Sums of squares for the gap of a qutrit chain with a matrix-product ground state

On an infinite chain with the states |0⟩, |1⟩, |2⟩, Ω has amplitudes ⋯A(s₁)A(s₂)⋯, where
A(0) = [[1,1], [0,2]]
A(1) = [[0,0], [1,−1]]
A(2) = [[0,1], [−2,1]]
In H = Σhᵢ, each h projects 2 adjacent sites on the kernel of their density matrix in Ω. Bound the bulk gap Δ.

All bounds are rounded outwards (lower ones down, upper ones up). The percentage width comes from the printed bounds, as does the factor after “at least”, which is rounded down.

The entries of A(s₁)A(s₂) give the 2-site states that occur in Ω:
(1,1): |00⟩ + |01⟩ − 2|02⟩ + |21⟩ − 2|22⟩
(1,2): 3|00⟩ − |01⟩ + 2|02⟩ + 2|20⟩ − |21⟩ + |22⟩
(2,1): 2|01⟩ − 4|02⟩ + |10⟩ − |11⟩ + 2|12⟩ − 2|20⟩ + |21⟩ − 2|22⟩
(2,2): 4|00⟩ − 2|01⟩ + 2|02⟩ − |10⟩ + |11⟩ − |21⟩ − |22⟩
They span 4 of 9 dimensions. Products of length 2 span all 2×2 matrices and 3 sites have exactly 4 zero-energy states. So on any longer stretch those differ only by their end indices, and Ω is the infinite chain's only one. The range of h is the orthogonal complement, spanned by these vectors:
|10⟩ + |11⟩
|01⟩ − |10⟩ − |21⟩
|01⟩ + |02⟩ + |11⟩ + |12⟩ + |21⟩
|00⟩ − |02⟩ + |11⟩ − |12⟩ − |20⟩ + |21⟩ + 2|22⟩
|00⟩ + 2|01⟩ + 2|02⟩ + 2|10⟩ − |11⟩ − 2|12⟩ − 2|20⟩ + |21⟩

The transfer map E(X) = ΣA(s)XA(s)ᵀ is [[1,1,1,2], [0,2,−2,3], [0,−2,2,3], [5,−3,−3,6]] on X₁₁,X₁₂,X₂₁,X₂₂. From (x − 4)(x − 6)(x² − x + 8) = 0 its top eigenvalue is λ = 6, with left eigenvector L = [[3,−1], [−1,3]] and right R = [[6,5], [5,10]]. The next in modulus is 4, so the correlation length is 2.47.

One site has density matrix [[69,−13,16], [−13,9,−8], [16,−8,36]]/114. A single mode Σₓe^(ikx)(Oₓ − ⟨O⟩)Ω is orthogonal to Ω, so Δ is at most its energy f/S, where f and S are the Fourier sums over all x of ⟨O₀†HOₓ⟩ and of the connected Cₓ = ⟨O₀†Oₓ⟩. Cₓ and S come from unrounded values:
O | ⟨O⟩ | C₀, C₁, C₂ | f | k | S | Δ ≤
|0⟩⟨0| | 23/38 | 345/1444, 365/6498, −0.0218 | 0.1949 + 0.06318 cos k | π/3 | 0.3501 | 0.647
|0⟩⟨1| | −13/114 | 0.0659, 29/3249, −65/9747 | 0.04545 − (10/2907) cos k | π/3 | 0.09442 | 0.464
|0⟩⟨2| | 8/57 | 962/3249, 179/2166, 0.0924 | 0.162 − 0.0442 cos k | 0 | 0.976 | 0.121
|1⟩⟨0| | −13/114 | 0.592, 29/3249, −65/9747 | 0.815 − 0.0917 cos k | π/3 | 0.621 | 1.24
|1⟩⟨1| | 3/38 | 105/1444, 5/722, −2/1083 | 0.0873 + 0.00454 cos k | π/3 | 0.0855 | 1.05
|1⟩⟨2| | −4/57 | 0.311, −13/6498, −1/19494 | 0.3851 − 0.03745 cos k | 0 | 0.3307 | 1.06
|2⟩⟨0| | 8/57 | 0.586, 179/2166, 0.0924 | 0.4423 − 0.03382 cos k | 0 | 1.265 | 0.323
|2⟩⟨1| | −4/57 | 481/6498, −13/6498, −1/19494 | 0.0590 − 0.0197 cos k | 0 | 0.0939 | 0.419
|2⟩⟨2| | 6/19 | 78/361, 94/3249, −193/9747 | 0.1988 − (1/912) cos k | π/3 | 0.2829 | 0.701
Optimizing a plane wave of one tensor B that replaces the A's on 1, 2, 3, 4, 5 sites (8, 24, 72, 216, 648 parameters, 3 s) gives Δ ≤ 0.0339, 0.0309, 0.0307, 0.0306, 0.0306 at k = 0.

Lower bounds. Let εₘ be the least nonzero level of m consecutive terms with open ends. Terms more than 1 apart commute, so their products are ≥ 0, and ‖h‖ ≤ 1. Squaring the block and adding its translates, as Knabe did, then gives Δ ≥ (mεₘ − 1)/(m − 1), which no length below makes positive. More flexibly, a semidefinite program makes Σᵢⱼhᵢhⱼ/(m − |i − j|) − γΣhᵢ/m + Y⊗1 − 1⊗Y ≥ 0 on the block, where Y acts on the excited states of m − 1 terms, within each class of strings that they connect. Over all translates Y cancels and only distant products are missing, so H² ≥ γH and Δ ≥ γ.
m | largest matrix | εₘ ≥ | unknowns in Y | γ | seconds
2 | 27 | 0.1416 | 15 | fails (≈ −0.29) | 0.02
3 | 81 | 0.0931 | 276 | 0.0106 | 0.2
4 | 243 | 0.0731 | 3003 | 0.0258 | 11

What mattered at m = 3. Each version of that inequality is limited by a worst block state (uncertified), whose products at distance 0, 1, … add up to about the best γ, in units of its energy. With Y = 0 it has 27, 52, 21% of its energy on successive terms, whereas Y forces equal shares.
version | products by distance | γ
Y = 0 | 1.000, −1.367, 0.041 | none
no products beyond distance 1 | 1.000, −1.166 | none
full | 1.0000, −1.0560, 0.0666 | 0.0106

So 0.0258 ≤ Δ ≤ 0.0306, a width of 16% of the upper bound. The level ε₄ exceeds Δ by a factor of at least 2.3. A ring of 9 sites has gap 0.0309 (uncertified), but these bounds are for the infinite chain.